Closed-form bounds for a benzenoid C₃₃H₁₉ radical of eight rings in the Hubbard model

The molecule is C₃₃H₁₉, with the SMILES [CH]1c2ccccc2-c2c3cc4c5ccccc5c5ccccc5c4cc3cc3cccc1c23. Its 33 carbons, numbered in that order, have one π orbital each, and the 40 bonds are 1–2–…–33, 1–32, 2–7, 8–33, 9–26, 11–24, 12–17, 18–23 and 28–33. The Hamiltonian is H = −t Σ hᵢⱼ + U Σ nᵢ↑nᵢ↓, where hᵢⱼ = Σσ (c†ᵢσ cⱼσ + h.c.) hops along a bond. Here t = 1 and U = 6, so energies are in units of t.

We bracket E₀, the lowest energy of this finite lattice model with 33 π electrons, from the bond graph and its spectrum. Working figures are rounded, while bounds come from interval arithmetic.

Bounds are rounded outwards (lower ones down, upper ones up), and working figures to the nearest. Gaps and percentages come from the printed bounds.

The graph is bipartite, with the 17 atoms 1, 3, 5, 7, 9, 11, 13, 15, 17, 19, 21, 23, 25, 27, 29, 31 and 33 on one sublattice and 16 on the other, so by Lieb's theorem the ground state has spin 1/2. Its adjacency matrix A has one zero eigenvalue, and the others are ±x, where y = x² solves y¹⁶ − 40y¹⁵ + 719y¹⁴ − … + 6922 = 0. So x = 2.61833, 2.48194, 2.11900, 2.01331, 1.97028, 1.64360, 1.53849, 1.34906, 1.31156, 1.21764, 1.13144, 1, 0.92140, 0.75886, 0.72417 and 0.48800. Dropping the repulsion gives E₀ ≥ −2Σx ≥ −46.575.

At half filling the repulsion equals 3Σ(nᵢ − 1)². Give each atom all of its repulsion and half of each hop. Its d neighbours act as one orbital with hopping √d/2, so that star's lowest energy is 1.5 − √(2.25 + d). With 19 of degree 2 and 14 of degree 3, E₀ ≥ −19×0.5616 − 14×0.7913 = −21.7486.

Langer and Mattis's bound splits H − 49.5 by spin, into two copies of Tσ + 1.5Σsᵢ(nᵢσ − ½), where Tσ is one spin's hopping and sᵢ = 2nᵢ,−σ − 1 = ±1 is conserved. With s the diagonal matrix of those signs, each is at least −½tr√(A² + 2.25 − 1.5(As + sA)). Changing sign on one sublattice reverses only the last term, so by concavity it can be dropped:
E₀ ≥ 49.5 − tr√(A² + 2.25) ≈ 49.5 − 2(3.0176 + 2.9000 + 2.5962 + 2.5107 + 2.4763 + 2.2252 + 2.1487 + 2.0174 + 1.9925 + 1.9320 + 1.8789 + 1.8028 + 1.7604 + 1.6810 + 1.6657 + 1.5774) − 1.5 = −20.3656, and the certified bound is E₀ ≥ −20.366.

Counting closed walks avoids the eigenvalues. From tr A² = 80, Jensen's inequality gives E₀ ≥ 49.5 − 33√(80/33 + 2.25) ≥ −21.846. The graph has 40 bonds, 61 two-bond paths, 95 three-bond paths, 14 three-armed stars and eight 6-cycles, so tr A⁴ = 2×40 + 4×61 = 324 and tr A⁶ = 2×40 + 12×61 + 6×95 + 12×14 + 12×8 = 1646. The Gauss rule with these moments of y = x² has nodes at the roots of 2146y² − 14199y + 13352, 1.1351 and 5.4814, with weights 23.2119 and 9.7881. It can only overestimate √(y + 2.25), whose fourth derivative is negative, so E₀ ≥ −20.423, which recovers 96% of the 1.480 that Jensen lost.

For upper bounds, let the two spins fill the negative levels of −A with opposite staggered potentials ±Δ. At Δ = 2.6, with ω = √(x² + Δ²), each eigenvalue ±x contributes −x²/ω to the hopping energy and Δ/ω to the total staggered moment.

x | eigenvalues | ω | x²/ω | Δ/ω
2.61833 | 2 | 3.6899 | 1.8580 | 0.7046
2.48194 | 2 | 3.5944 | 1.7138 | 0.7233
2.11900 | 2 | 3.3541 | 1.3387 | 0.7752
2.01331 | 2 | 3.2884 | 1.2326 | 0.7907
1.97028 | 2 | 3.2622 | 1.1900 | 0.7970
1.64360 | 2 | 3.0759 | 0.8783 | 0.8453
1.53849 | 2 | 3.0211 | 0.7835 | 0.8606
1.34906 | 2 | 2.9292 | 0.6213 | 0.8876
1.31156 | 2 | 2.9121 | 0.5907 | 0.8928
1.21764 | 2 | 2.8710 | 0.5164 | 0.9056
1.13144 | 2 | 2.8355 | 0.4515 | 0.9169
1.00000 | 2 | 2.7857 | 0.3590 | 0.9333
0.92140 | 2 | 2.7584 | 0.3078 | 0.9426
0.75886 | 2 | 2.7085 | 0.2126 | 0.9599
0.72417 | 2 | 2.6990 | 0.1943 | 0.9633
0.48800 | 2 | 2.6454 | 0.0900 | 0.9828
0.00000 | 1 | 2.6000 | 0.0000 | 1.0000

The hopping energy is −24.6770, and the moment per atom is m = 0.87161. Each atom's double occupancy is (1 − mᵢ²)/4, and uneven moments only lower the total, so this spin-density wave's repulsion is at most 49.5(1 − m²) ≈ 11.8947, and E₀ ≤ −12.782. A self-consistent unrestricted determinant reaches −12.807, with |n↑ − n↓| = 0.89 (1, 3, 4, 5, 6, 10, 13, 14, 15, 16, 19, 20, 21, 22, 25, 27, 29, 30, 31), 0.85 (8, 33) and 0.84 (2, 7, 9, 11, 12, 17, 18, 23, 24, 26, 28, 32) on the atoms in brackets.

A product of singlets puts the six-electron ground state on the hexagons {2, 3, 4, 5, 6, 7}, {9, 10, 11, 24, 25, 26}, {12, 13, 14, 15, 16, 17}, {18, 19, 20, 21, 22, 23} and {28, 29, 30, 31, 32, 33} (at most −2.6485 each), and leaves one electron on each of atoms 1, 8 and 27. The other 10 bonds average to zero, so E₀ ≤ −13.242.

With the product of singlets, −20.366 ≤ E₀ ≤ −13.242, a gap of 54% of that state's binding energy from separate atoms. The ground state is also a trial state at any other U′, with energy E₀ + (U′ − 6)D, where D = Σ⟨nᵢ↑nᵢ↓⟩. Langer and Mattis's bound is −33.734 at U′ = 2 and −8.081 at U′ = 19, so (−8.081 + 13.242)/13 ≤ D ≤ (−13.242 + 33.734)/4. The mean double occupancy D/33 therefore lies between 0.012 and 0.156.